How much frustration a ferromagnet on the line graph of the dice lattice survives, J = (−1, J₂, −1, −1)

Spins 1/2 sit on the infinite line graph of the dice lattice (a site on each of its bonds, with two sites joined if those bonds meet). Its 2D cell has six sites (A1 to A6), and A4(−1,1) is A4 shifted by (−1,1) cells. Each cell's 21 bonds form four symmetry classes:
class 1, J₁ = −1: A1–A4(−1,1), A1–A5(0,1), A2–A3(−1,1), A2–A6(−1,0), A3–A6(0,−1), A4–A5(1,0) (making triangles)
class 2, J₂ > 0: A1–A2, A1–A6, A2–A5, A3–A4, A3–A5, A4–A6 (making hexagons)
class 3, J₃ = −1: A1–A4, A1–A5, A2–A3, A2–A6, A3–A6, A4–A5 (making triangles)
class 4, J₄ = −1: A1–A3, A2–A4, A5–A6 (making dimers)
H = Σ J Sᵢ·Sⱼ counts each bond once, with ħ = 1. Bound J₂*, the largest J₂ at which the fully polarized state is a ground state.

Bounds are rounded outwards (lower ones down, upper ones up). Gaps and percentages come from the printed bounds.

Let p₁, p₂, p₃, p₄ average the singlet projector Π = 1/4 − S·S by class. A cell's energy exceeds the polarized state's by 6p₁ − 6J₂p₂ + 6p₃ + 3p₄. Three spins obey aΠ₁₂ + bΠ₂₃ ≥ Π₁₃/(1/a + 1/b) for a, b > 0, like conductances in series. The path A1–A4–A2 spans a class-2 bond. Sharing each ferromagnetic coupling among that path's symmetry copies gives 1 to its one class-3 bond and 1/2 to its one class-4 bond. So J₂* ≥ 1/(1 + 2) = 1/3.

To test a magnon, tilt the spins by small angles proportional to u = 0, 1, 1, 0, 0, 1 on A1, A2, A3, A4, A5, A6 in every cell. A bond's Π is then proportional to (Δu)², and by class Σ(Δu)² is 0, 6 × 1² = 6, 0 and 3 × 1² = 3. So J₂* ≤ 3/6 = 1/2 = 0.5.

Each of these optimized states lies below the polarized one for J₂ over its entry, by interval arithmetic.
state | J₂* ≤
six unentangled spins, repeated by (1,0) (0,1), with p₂ = 0.50 | 0.501
two 12-site clusters, repeated by (2,0) (0,2), with p₂ = 0.57 | 0.439
one 12-site cluster joined by four 3-site gates, repeated by (1,0) (1,−2), with p₂ = 0.57 | 0.439
A search for compact bound states of two, three or four magnons found none that beats one magnon.

Spread the coefficients of 6p₁ − 6J₂p₂ + 6p₃ + 3p₄ over a cluster to make an operator W, perhaps with added terms whose weights cancel over equivalent places. If W ≥ 0, then summing its symmetry copies shows that no state lies below the polarized one, so J₂* ≥ J₂. Here are six of 50 clusters tried with tuned weights, each the best trade-off of bound and simplicity in its size range, except V, picked as a weaker contrast:
I, a class-3 triangle with three of its nine neighbours: A1, A4, A5, A3, A2, A4(−1,1)
II, A1 with its seven neighbours: A1, A3, A2, A6, A4, A5, A5(0,1), A4(−1,1)
III, a class-3 triangle with eight of its nine neighbours: A1, A4, A5, A3, A2, A6, A4(−1,1), A5(0,1), A1(0,−1), A4(−1,0), A1(1,−1)
IV, a class-3 triangle with its nine neighbours: A1, A4, A5, A2, A3, A6, A1(0,−1), A4(−1,0), A5(1,0), A5(0,1), A1(1,−1), A4(−1,1)
V, a square with eight of its ten neighbours: A1, A6, A3(0,1), A5(0,1), A2, A4, A2(0,1), A4(0,1), A3, A5, A1(0,1), A6(0,1)
VI, a square with its ten neighbours: A1, A6, A3(0,1), A5(0,1), A2(1,0), A4(−1,1), A2, A4, A2(0,1), A4(0,1), A3, A5, A1(0,1), A6(0,1)
The table has the best J₂ at which a search by Newton's method certified each, to 0.001, with the number of free weights in brackets.
cluster | sites | equal weights | tuned weights | added pair terms | added four-site terms | gap relative to 0.439 | seconds
I | 6 | 0.376 | 0.391 (7) | none free | 0.397 (14) | 9.6% | 0.4
II | 8 | 0.398 | 0.413 (7) | none free | 0.416 (24) | 5.2% | 0.9
III | 11 | 0.407 | 0.416 (18) | 0.416 (43) | not run | 5.2% | 27
IV | 12 | 0.407 | 0.417 (2) | none free | not run | 5.0% | 2
V | 12 | 0.405 | 0.415 (6) | none free | not run | 5.5% | 2
VI | 14 | 0.406 | 0.418 (7) | 0.421 (12) | not run | 4.1% | 7

At J₂ = 0.41, number the sites of II from 1 to 8 and share out these weights evenly:
Π, class 1, total 6: 7.8 over 1–7, 1–8; −1.8 over 7–8
Π, class 2, total −2.46: −1.7 over 1–3, 1–4; −0.5 over 2–5, 2–6; −0.26 over 3–6, 4–5
Π, class 3, total 6: 0.9 over 1–5, 1–6; 4.8 over 2–3, 2–4; 0.1 over 3–4; 0.2 over 5–6
Π, class 4, total 3: 1.8 over 1–2; 1.2 over 3–5, 4–6
Interval Cholesky factorization proves W ≥ 0.012 outside the polarized multiplet, where it vanishes, so J₂* ≥ 0.41. The table's 0.413 comes from a separate certificate at that J₂, with the weights tuned to seven decimals.

The best lower bound is the table's entry for VI with added pair terms, whose certificate isn't printed. So 0.421 ≤ J₂* ≤ 0.439. Cluster VI closes 83% of the distance from 1/3 to 0.439. The softest single magnon found would put the threshold at 0.500, which the state of two 12-site clusters proves too high by at least 0.061.